Weighted clusters for the spin-1/2 J–Q model on the bilayer trellis lattice, J = (1, 0.6, 0.3, 0.6), Q = 1

Spins 1/2 sit on the infinite bilayer trellis lattice. Its 2D cell has four sites (A1 to A4), and A1(1,0) is A1 shifted by (1,0) cells. Each cell's twelve bonds form four symmetry classes:
class 1, J₁ = 1: A1–A1(1,0), A2–A2(1,0), A3–A3(1,0), A4–A4(1,0) (in a layer, making chains)
class 2, J₂ = 0.6: A1–A2, A1–A2(1,0), A3–A4, A3–A4(−1,0) (in a layer, making chains)
class 3, J₃ = 0.3: A1–A2(0,1), A3–A4(0,−1) (in a layer, making dimers)
class 4, J₄ = 0.6: A1–A4, A2–A3 (rungs, making dimers)
H = Σ J Sᵢ·Sⱼ − Q Σ R counts each bond once, with Q = 1 and ħ = 1. Each cell has a term R on the rings A1–A1(1,0)–A4(1,0)–A4 and A2–A2(1,0)–A3(1,0)–A3. On a ring 1–2–3–4, R = Π₁₂Π₃₄ + Π₁₄Π₂₃, with the singlet projector Πᵢⱼ = 1/4 − Sᵢ·Sⱼ. Bound the ground-state energy per site, e.

Bounds are rounded outwards (lower ones down, upper ones up). Unless stated otherwise, gaps and percentages come from the printed numbers.

Let c₁, c₂, c₃, c₄ be the means of ⟨S·S⟩ over each class and r that of ⟨R⟩ over the rings. Then e = c₁ + 0.6 c₂ + 0.15 c₃ + 0.3 c₄ − 0.5 r. One bond has S·S = −3/4, 1/4 at total spin 0, 1, with levels −0.75, 0.25 in class 1; −0.45, 0.15 in classes 2 and 4; −0.225, 0.075 in class 3. R lies between 0 and 3/2. Term by term, e ≥ −0.75 − (3/2) × 0.45 − (1/2) × 0.225 − (1/2) × 1.5 = −2.2875.

Any state bounds e from above. These repeat a unit along the given cell vectors, perhaps with commuting or disjoint gates on top, so that interval arithmetic can evaluate them on the infinite lattice.
optimized unit | repeated by | e ≤
eight unentangled spins | (2,0) (1,−1) | −0.6125 + 10⁻⁶
one 16-site cluster | (3,1) (1,−1) | −1.0179
one 16-site cluster joined by two 4-site gates | (3,1) (1,−1) | −1.0219

For Anderson's cluster bound, spread one cell's total couplings, 4 for c₁, 2.4 for c₂, 0.6 for c₃, 1.2 for c₄ and −2 for r, over the matching terms in a cluster, to make an operator W. Averaged over its symmetry copies, ⟨W⟩ = 4e in the ground state, so e ≥ λ/4 for its lowest eigenvalue λ. The weights can be tuned, and other terms added with weights that cancel over equivalent places, since neither changes that average. These are five of 38 clusters tried with tuned weights, each the best trade-off of bound and simplicity in its size range, except III, picked as a weaker contrast:
I, A1 with five of its six neighbours and two further sites: A1, A2(0,1), A2, A2(1,0), A1(1,0), A1(−1,0), A3, A3(1,0)
II, a class-4 bond with eight of its ten neighbours: A1, A4, A2, A2(1,0), A3, A3(1,0), A1(−1,0), A4(−1,0), A1(1,0), A2(0,1)
III, a square with eight of its 16 neighbours: A1, A4, A3(0,1), A2(0,1), A2, A3, A1(0,1), A2(1,0), A3(1,0), A4(0,1), A1(−1,1), A4(−1,1)
IV, A1 with its six neighbours and six further sites: A1, A2(0,1), A4, A2, A2(1,0), A1(1,0), A1(−1,0), A3, A3(1,0), A4(1,0), A4(−1,0), A1(2,0), A1(−2,0)
V, a class-4 bond with its ten neighbours and four further sites: A1, A4, A2(0,1), A3(0,1), A2, A3, A2(1,0), A3(1,0), A1(1,0), A1(−1,0), A4(1,0), A4(−1,0), A1(2,0), A1(−2,0), A4(2,0), A4(−2,0)

The table has certified lower bounds on e, with the number of free weights in brackets. The gap is from a row's best bound to the best trial state's energy, relative to 0.9594, that state's depth below the infinite-temperature energy −0.0625.
cluster | sites | bonds by class | equal weights | tuned weights | added pair terms | added four-site terms | gap | seconds
I | 8 | 4+4+1+2 | −1.4406 | −1.4258 (3) | −1.4258 (4) | −1.4250 (5) | 42% | 0.2
II | 10 | 5+7+1+4 | −1.3783 | −1.1259 (14) | −1.1151 (31) | not run | 9.7% | 0.9
III | 12 | 4+8+2+6 | −1.5798 | −1.5783 (1) | none free | none free | 58% | 0.3
IV | 13 | 8+8+1+5 | −1.2120 | −1.0970 (10) | −1.0941 (23) | not run | 7.5% | 2
V | 16 | 10+8+2+8 | −1.2188 | −1.0846 (9) | −1.0828 (16) | not run | 6.3% | 20
On V, tuned weights close 68% of the gap from −1.2188 and added pair terms 0.91%. The 10 sites of II beat the 12 of III by 0.4632.

Number the sites of V from 1 to 16. Each row's terms share its weight evenly.
for | terms | equal weight | mean in a ground state of that W | tuned weight
c₁ | 1–9, 1–10, 2–11, 2–12 | 1.6 | −0.238 | 3.83
c₁ | 5–7, 6–8 | 0.8 | −0.636 | 0.13
c₁ | 9–13, 10–14, 11–15, 12–16 | 1.6 | −0.460 | 0.04
c₂ | 1–5, 1–7, 2–6, 2–8 | 1.2 | −0.010 | 1.55
c₂ | 5–10, 6–12, 7–9, 8–11 | 1.2 | −0.060 | 0.85
c₃ | 1–3, 2–4 | 0.6 | −0.241 | 0.6
c₄ | 1–2 | 0.15 | −0.532 | 2.2
c₄ | 3–4 | 0.15 | −0.672 | −0.01
c₄ | 5–6, 7–8 | 0.3 | −0.315 | 0.1
c₄ | 9–11, 10–12 | 0.3 | −0.447 | −0.24
c₄ | 13–15, 14–16 | 0.3 | −0.518 | −0.85
r | 1–9–11–2, 10–1–2–12 | −0.8 | 0.988 | −1.23
r | 5–7–8–6 | −0.4 | 1.436 | 0.04
r | 9–13–15–11, 14–10–12–16 | −0.8 | 1.365 | −0.81
Equal weights let c₁ be −0.636 on 5–7 but −0.238 on the equivalent 1–9. Tuning gives these two terms the weights 0.065 and 0.96, and both means become −0.282 in a mixture of the tuned W's lowest states. For total Sᶻ = 0, 1, 2, 3, 4, W's lowest levels are −4.3383, −4.3319, −4.3208, −4.2701, −4.1853, and no other sector goes below the least of them. With these rounded weights, interval Cholesky factorization proves W ≥ −4.3384, so e ≥ −1.0846.

That optimum still tells apart operators that the lattice makes equivalent. Added terms equalize the sets (a), (b) and (c) in turn, each the best of up to four tried, using four of the seven further free weights.
set | added terms | mean just before its turn | weight
(a) | S·S on 1–15, 1–16, 2–13, 2–14 | −0.084 | 0.36
(a) | S·S on 9–12, 10–11 | −0.104 | −0.36
(b) | S·S on 1–11, 1–12, 2–9, 2–10 | 0.189 | −0.59
(b) | S·S on 5–8, 6–7 | 0.186 | −0.14
(b) | S·S on 9–15, 10–16, 11–13, 12–14 | 0.193 | 0.73
(c) | S·S on 5–9, 6–11, 7–10, 8–12 | 0.075 | 0.06
(c) | S·S on 5–14, 6–16, 7–13, 8–15 | 0.027 | −0.06
The 14 earlier weights are now 3.9, 0, 0.1, 1.63, 0.77, 0.6, 2.61, −0.02, −0.01, −0.66, −0.72, −1.23, 0, −0.77. With this rounding, W ≥ −4.3326, so e ≥ −1.0832, a gain of 0.0014. With unrounded weights, the three steps bring 45%, 30% and 25% of the gain. The table's −1.0828 comes from a separate certificate, with all 16 free weights tuned to seven decimals.

The best lower bound is the table's entry for V with added pair terms, whose certificate isn't printed. So −1.0828 ≤ e ≤ −1.0219, which is 0.4094 to 0.4703 below the unentangled state's −0.6125. Diagonalizing 16 sites with periods (3,−1) (1,1) gives an uncertified −1.0814.
uncertified mean | optimum of cluster V | best trial state | difference × coefficient in e
c₁ | −0.2821 | −0.2263 | 0.0558
c₂ | −0.0419 | −0.0253 | 0.0100
c₃ | −0.1005 | −0.0178 | 0.0124
c₄ | −0.5555 | −0.5984 | −0.0129
r | 1.1876 | 1.1967 | −0.0046
The last column adds up to 0.0607, which differs from cluster V's gap of 0.0609 owing to rounding.

Retuning cluster IV, without added terms, at other values of Q gives these bounds, beside some of its uncertified means:
Q | e ≥ | r
0.25 | −0.6870 | 0.96
0.5 | −0.8142 | 1.07
0.75 | −0.9521 | 1.13
1.25 | −1.2466 | 1.21
1.5 | −1.3995 | 1.23
2 | −1.7116 | 1.26
Used as a trial state at another Q, the original ground state has energy e + (−0.5 r)(Q − 1), which can't be below that row's bound. Since e ≤ −1.0219, Q = 2 gives r ≤ (−1.7116 + 1.0219)/(−0.5) ≤ 1.380 and Q = 0.25 gives r ≥ (−0.6870 + 1.0219)/0.375 ≥ 0.893.